A Schur complement for Rydberg atoms with blockade on a graph of five sites and eight bonds

The bonds ⟨ij⟩ are 1–2, 1–3, 2–3, 2–4, 2–5, 3–4, 3–5, 4–5. Each atom is 0 or 1 (excited, at energy δ), and bonded atoms are never both excited. Each allowed flip has amplitude −g. Enclose the lowest eigenvalue E₀ for
  (a) g = 1 on sites 4, 5 and 2 elsewhere; δ = −2 on sites 4, 5 and −4 elsewhere
  (b) g = 1; δ = −6
  (c) g = 2 on sites 4, 5 and 1 elsewhere; δ = −6

Bounds, including intermediate ones, are rounded outwards (lower ones down, upper ones up). Percentages come from the rounded numbers as printed.

(a) No off-diagonal element is positive, so by Perron–Frobenius some ground state is nonnegative and has every symmetry. Up to the site permutations (2 3) and (4 5), the amplitudes (with their weights) are ψ₁ on 00000 (1), ψ₂ on 10000 (1), ψ₃ on 01000 (2), ψ₄ on 00010 (2), ψ₅ on 10010 (2). The weight w counts the configurations that share an amplitude. H is symmetric for the squared norm Σ wψ², and ⟨H⟩ = Σ wψ(Hψ)/Σ wψ². On the amplitudes, H acts as
  (Hψ)₁ = −2ψ₂ − 4ψ₃ − 2ψ₄
  (Hψ)₂ = −2ψ₁ − 4ψ₂ − 2ψ₅
  (Hψ)₃ = −2ψ₁ − 4ψ₃
  (Hψ)₄ = −ψ₁ − 2ψ₄ − 2ψ₅
  (Hψ)₅ = −ψ₂ − 2ψ₄ − 6ψ₅

Single out ψ₅, which has the lowest diagonal entry. Call its index a, and write Hₐₖ for the coefficient of ψₖ in (Hψ)ₐ. The block Q of the other amplitudes has no positive off-diagonal element. So for any positive vector u, it exceeds the diagonal matrix of the ratios dₖ = (Qu)ₖ/uₖ by a sum of squares. Eliminating those amplitudes then proves H ≥ E, if E is below every dₖ and Σₖ HₐₖHₖₐ/(dₖ − E) ≤ Hₐₐ − E. With u = (5, 8, 3, 4) the ratios are −36/5, −21/4, −22/3, −13/4, and E = −7.71 passes:
  2/(−21/4 + 7.71) + 4/(−13/4 + 7.71) ≤ 1.7099 ≤ −6 + 7.71 = 1.71.

With u = (18, 31, 10, 17) the ratios are −68/9, −160/31, −38/5, −52/17, and E = −7.67 passes:
  2/(−160/31 + 7.67) + 4/(−52/17 + 7.67) ≤ 1.6647 ≤ −6 + 7.67 = 1.67.

For an upper bound, ψ = (4, 7, 2, 4, 9) has Hψ = (−30, −54, −16, −30, −69) and ⟨H⟩ = (−120 − 378 − 64 − 240 − 1242)/(16 + 49 + 8 + 32 + 162) = −2044/267 ≤ −7.6554. Second-order perturbation theory, Hₐₐ − Σₖ HₐₖHₖₐ/(Hₖₖ − Hₐₐ), gives −6 − 1 − 1 = −8, provably too low.

Hence −7.67 ≤ E₀ ≤ −7.6554, a gap of 0.88% of the trial energy's depth below the best unsymmetrized configuration (at −6). Numerically (uncertified) E₀ ≈ −7.6571, so the lower bound has 88% of the slack.

(b) Now
  (Hψ)₁ = −ψ₂ − 2ψ₃ − 2ψ₄
  (Hψ)₂ = −ψ₁ − 6ψ₂ − 2ψ₅
  (Hψ)₃ = −ψ₁ − 6ψ₃
  (Hψ)₄ = −ψ₁ − 6ψ₄ − ψ₅
  (Hψ)₅ = −ψ₂ − ψ₄ − 12ψ₅

Single out ψ₅. With u = (1, …, 1) the ratios are −5, −7, −7, −7, and E = −12.55 passes:
  2/(−7 + 12.55) + 1/(−7 + 12.55) ≤ 0.5406 ≤ −12 + 12.55 = 0.55.

With u = (1, 4, 1, 2) the ratios are −10, −25/4, −7, −13/2, and E = −12.49 passes:
  2/(−25/4 + 12.49) + 1/(−13/2 + 12.49) ≤ 0.4875 ≤ −12 + 12.49 = 0.49.

For an upper bound, ψ = (1, 6, 0, 3, 19) has Hψ = (−12, −75, −1, −38, −237) and ⟨H⟩ = (−12 − 450 − 228 − 9006)/(1 + 36 + 18 + 722) = −3232/259 ≤ −12.4787. Second-order perturbation theory gives −12 − 1/3 − 1/6 = −12.5, provably too low.

Hence −12.49 ≤ E₀ ≤ −12.4787, a gap of 2.4% of the trial energy's depth below the best unsymmetrized configuration (at −12). Numerically E₀ ≈ −12.4793, so the lower bound has 95% of the slack.

(c) Now
  (Hψ)₁ = −ψ₂ − 2ψ₃ − 4ψ₄
  (Hψ)₂ = −ψ₁ − 6ψ₂ − 4ψ₅
  (Hψ)₃ = −ψ₁ − 6ψ₃
  (Hψ)₄ = −2ψ₁ − 6ψ₄ − ψ₅
  (Hψ)₅ = −2ψ₂ − ψ₄ − 12ψ₅

Single out ψ₅. With u = (1, …, 1) the ratios are −7, −7, −7, −8, and E = −13.43 passes:
  8/(−7 + 13.43) + 1/(−8 + 13.43) ≤ 1.4284 ≤ −12 + 13.43 = 1.43.

With u = (1, 3, 1, 1) the ratios are −9, −19/3, −7, −8, and E = −13.34 passes:
  8/(−19/3 + 13.34) + 1/(−8 + 13.34) ≤ 1.3291 ≤ −12 + 13.34 = 1.34.

For an upper bound, ψ = (2, 13, 0, 4, 23) has Hψ = (−29, −172, −2, −51, −306) and ⟨H⟩ = (−58 − 2236 − 408 − 14076)/(4 + 169 + 32 + 1058) ≤ −13.2842. Second-order perturbation theory gives −12 − 4/3 − 1/6 = −13.5, provably too low.

Hence −13.34 ≤ E₀ ≤ −13.2842, a gap of 4.3% of the trial energy's depth below the best unsymmetrized configuration (at −12). Numerically E₀ ≈ −13.2864, so the lower bound has 96% of the slack.